50 bosons in a double well with repulsion: bounds from sums of squares

50 bosons share two modes, with hopping 0.1 and on-site interaction U = 1. S_z is half the population difference, and a constant is dropped. On the 51 states of S = 25, with [S_x, S_y] = iS_z,
H = S_z² − 0.2 S_x.
Bound the lowest eigenvalue E.

Bounds are rounded outwards (lower ones down, upper ones up). Gaps and percentages come from the printed numbers, unless stated otherwise.

A coherent state along the unit vector n has ⟨S_x²⟩ = 612.5 n_x² + 12.5, so ⟨H⟩ = 612.5 n_z² − 5 n_x + 12.5. At n = (1, 0, 0), E ≤ 7.5. At the unrounded minimum the curvatures of ⟨H⟩/S are 0.2000 and 49.20, so harmonic fluctuations would lower its 7.50 by (√49.20 − √0.2000)²/4, to −3.28 (uncertified). With m the projection on the unrounded best n, the states m = 24 and 23 lie 24.7 and 48.4 above m = 25, and |⟨25|H|23⟩| ≈ 17.5. Mixing m ≥ 23 gives E ≤ 1.84, m ≥ 21 gives E ≤ −0.28, m ≥ 17 gives E ≤ −2.02 and m ≥ 9 gives E ≤ −3.11.

Berezin–Lieb. H is an integral over coherent-state projectors, which resolve the identity, of a function found by S_x → 26 n_x and S_x² → 26·26.5 n_x² − 13. So E is at least that function's minimum on the sphere. The function is 689 n_z² − 5.2 n_x − 13. Adding 2.756 (n² − 1) and completing squares, E ≥ −13 − 2.756 − 2.6²/2.756 ≥ −18.3.

Real squares. Adding 0.004 times the Casimir S_x² + S_y² + S_z² = 650 gives H + 2.6 = 0.004 S_x² + 0.004 S_y² + 1.004 S_z² − 0.2 S_x. Completing each square, E ≥ −2.6 − 0.1²/0.004 ≥ −5.1. Equality would need the sharp values S_x = 25, S_y = 0 and S_z = 0, against ΔS_y ΔS_z ≥ |⟨S_x⟩|/2 = 12.5.

Complex squares are positive too, and bring in the commutators:
A = 0.0033 S_x − 0.07125, A†A = 0.00001089 S_x² − 0.00047025 S_x + 0.0050765625,
B = 1.0033 S_z − 0.0575 iS_y, B†B = 0.00330625 S_y² + 1.00661089 S_z² − 0.05768975 S_x.
With 0.0033 times the Casimir,
H + 2.145 = 0.0033 S_x² + 0.0033 S_y² + 1.0033 S_z² − 0.2 S_x = A†A/0.0033 + B†B/1.0033 + r S_y² − 0.07125²/0.0033,
where r = 0.0033 − 0.0575²/1.0033 ≈ 4.6×10⁻⁶ > 0. So E ≥ −2.145 − 0.07125²/0.0033 ≥ −3.69.

Diagonalization gives E ≤ −3.5660, which is about 11.1 below the best coherent state's 7.50. Gaps are shares of that 11.1. The ground state's unrounded moments give ⟨A†A/0.0033⟩ ≈ 0.093, ⟨B†B/1.0033⟩ ≈ 0.024 and ⟨r S_y²⟩ ≈ 0.00074. The harmonic estimate is too high by 2.6%. The best sums of squares of polynomials of degree d in the spin give these bounds, beside the (uncertified) moments of their dual solutions. Each row has its own certificate, which isn't printed, so d = 1 can beat the rounded squares above.
d | operators | E ≥ | gap | ⟨S_x²⟩ | ⟨S_y²⟩ | ⟨S_z²⟩ | ⟨S_x⟩ | time
1 | 4 | −3.6825 | 1.0% | 462.25 | 187.14 | 0.62 | 21.50 | 30 ms
2 | 9 | −3.5704 | 0.040% | 488.44 | 160.84 | 0.72 | 21.45 | 60 ms
3 | 16 | −3.5663 | 0.0027% | 489.36 | 159.91 | 0.73 | 21.47 | 0.2 s
exact | – | −3.5661 | – | 489.39 | 159.88 | 0.73 | 21.48 | –

For other spins, with the linear terms multiplied by S/25, the energy, that scale and each method's gap are below. The row S = 25 uses the figures above, and the others unrounded ones.
S | E ≤ | scale | Berezin–Lieb | real squares | d = 1 | d = 2
6 | 0.0 | 2.76 | 137% | 9.6% | 1.1% | 0.016%
25/2 | −0.5 | 5.55 | 136% | 13% | 2.1% | 0.47%
25 | −3.5 | 11.1 | 133% | 14% | 1.0% | 0.040%
50 | −17.0 | 22.1 | 131% | 14% | 0.55% | ≤0.01%
100 | −74.1 | 44.1 | 130% | 14% | 0.28% | ≤0.01%